A one-dimensional cluster A₂B₂ with contact forces

The real line holds two bosons A of mass 1 and two bosons B of mass 1. H = Σpᵢ²/2mᵢ + Σgᵢⱼδ(xᵢ − xⱼ) over six pairs (ħ = 1), where g(AA) = 1, g(AB) = −2 and g(BB) = −1. Is A₂B₂ stable, and where is the bottom E of its spectrum?

Decimal bounds, including those on the margin of stability, are rounded outwards (lower ones down, upper ones up). Percentages come from the printed bounds.

A pair of reduced mass μ has the cusp exp(−κ|x|), with κ = −μg: κ(AA) = −1 × 1/2 = −1/2, κ(AB) = 2 × 1/2 = 1 and κ(BB) = 1 × 1/2 = 1/2. So AB is bound at −½ × 1 × 2 = −1 and B₂ is bound at −½ × 1/2 × 1 = −1/4.

Hall–Post: the internal kinetic energy is the sum of the pairs' relative ones with weights (mᵢ + mⱼ)/4, and each weight divides that pair's energy. Dropping the AA repulsion leaves E ≥ −4 × 1/(1/2) − (1/4)/(1/2) = −17/2 = −8.5000.

Barta: E is at least the least Hψ/ψ of any positive ψ. The product ψ of the six cusps cancels every δ, and decays in each gap at the rate a = Σκ of the pairs spanning it. With vᵢ = −∂ᵢ ln ψ/mᵢ, the four orderings up to reflection have
ordering | a | v | Hψ/ψ = −Σ½mv² | probability
AABB | 3/2, 4, 5/2 | −3/2, −5/2, 3/2, 5/2 | −9/8 − 25/8 − 9/8 − 25/8 = −17/2 | 15/79
ABAB | 3/2, 2, 5/2 | −3/2, −1/2, −1/2, 5/2 | −9/8 − 1/8 − 1/8 − 25/8 = −9/2 | 30/79
ABBA | 3/2, 2, 3/2 | −3/2, −1/2, 1/2, 3/2 | −9/8 − 1/8 − 1/8 − 9/8 = −5/2 | 25/79
BAAB | 5/2, 2, 5/2 | −5/2, 1/2, −1/2, 5/2 | −25/8 − 1/8 − 1/8 − 25/8 = −13/2 | 9/79
The least value, in AABB, proves E ≥ −17/2 = −8.5000. The probabilities go as 1/Πa, halved for ABBA and BAAB with no separate mirror image, and averaging gives E ≤ −767/158 ≤ −4.8544.

The v need not be a gradient. Squaring ∂ᵢ + mᵢvᵢ proves E ≥ −max Σ½mv² whenever the separation speeds of two neighbours, before and after their exchange, add up to at least −2g: −2 for AA, 4 for AB and 2 for BB. The optimum rounds to this, with v reversed and negated in mirror images.
ordering | v | Σ½mv²
AABB | −1.04, −2.04, 1.05, 2.05 | 5.2741
ABAB | −1.96, −0.7, 0.21, 2.47 | 5.2383
ABBA | −2.24, −0.5, 0.5, 2.24 | 5.2676
BAAB | −2.24, 0.5, −0.5, 2.24 | 5.2676
In ABAB, for instance, AB has 1.26 + 2.74 = 4 with BAAB, BA has 0.91 + 3.09 = 4 with AABB and AB has 2.26 + 1.74 = 4 with ABBA. Hence E ≥ −5.2741.

For an upper bound, let the rate in a gap depend freely on the two groups that it separates: a = 1.8 for A–AB₂, 2.4 for B–A₂B, 3.7 for A₂–B₂ and 2.3 for AB–AB.
ordering | probability | v | Σ½mv² | contacts Σga
AABB | 0.2334 | −1.8, −1.9, 1.3, 2.4 | 7.150 | 1.8 − 7.4 − 2.4 = −8
ABAB | 0.3755 | −1.8, −0.5, −0.1, 2.4 | 4.630 | −3.6 − 4.6 − 4.8 = −13
ABBA | 0.2503 | −1.8, −0.5, 0.5, 1.8 | 3.490 | −3.6 − 2.3 − 3.6 = −9.5
BAAB | 0.1408 | −2.4, 0.1, −0.1, 2.4 | 5.770 | −4.8 + 2.3 − 4.8 = −7.3
The unrounded entries give E ≤ −5.0609, and sums of 3, 8 and 24 such functions, with identical particles told apart and then symmetrized, give −5.0980, −5.1269 and −5.1325 (0.75 s).

Against E ≤ −5.1325, relative gaps are 66% for Hall–Post, 66% for Barta and 2.5% for the unrounded v, whose bound is −5.2593 (8 ms). Dropping the AA repulsion lowers that to −6.005. Uncertified, the optimum's multipliers (and the trial state) give probability 0.350 (0.378) to ABAB, 0.303 (0.262) to AABB and 0.193 (0.222) to ABBA, the trial state's three likeliest orderings, while ⟨δ⟩ is 0.58 (0.70) for AA, 1.24 (1.23) for AB and 1.15 (1.14) for BB.

The same bound on the fragments gives thresholds of at least −2.8728 for A + AB₂, −2 for AB + AB, at least −1.8019 for B + A₂B and −1/4 for A₂ + B₂. So A₂B₂ is stable, by at least 2.2597, or about 44% of |E|.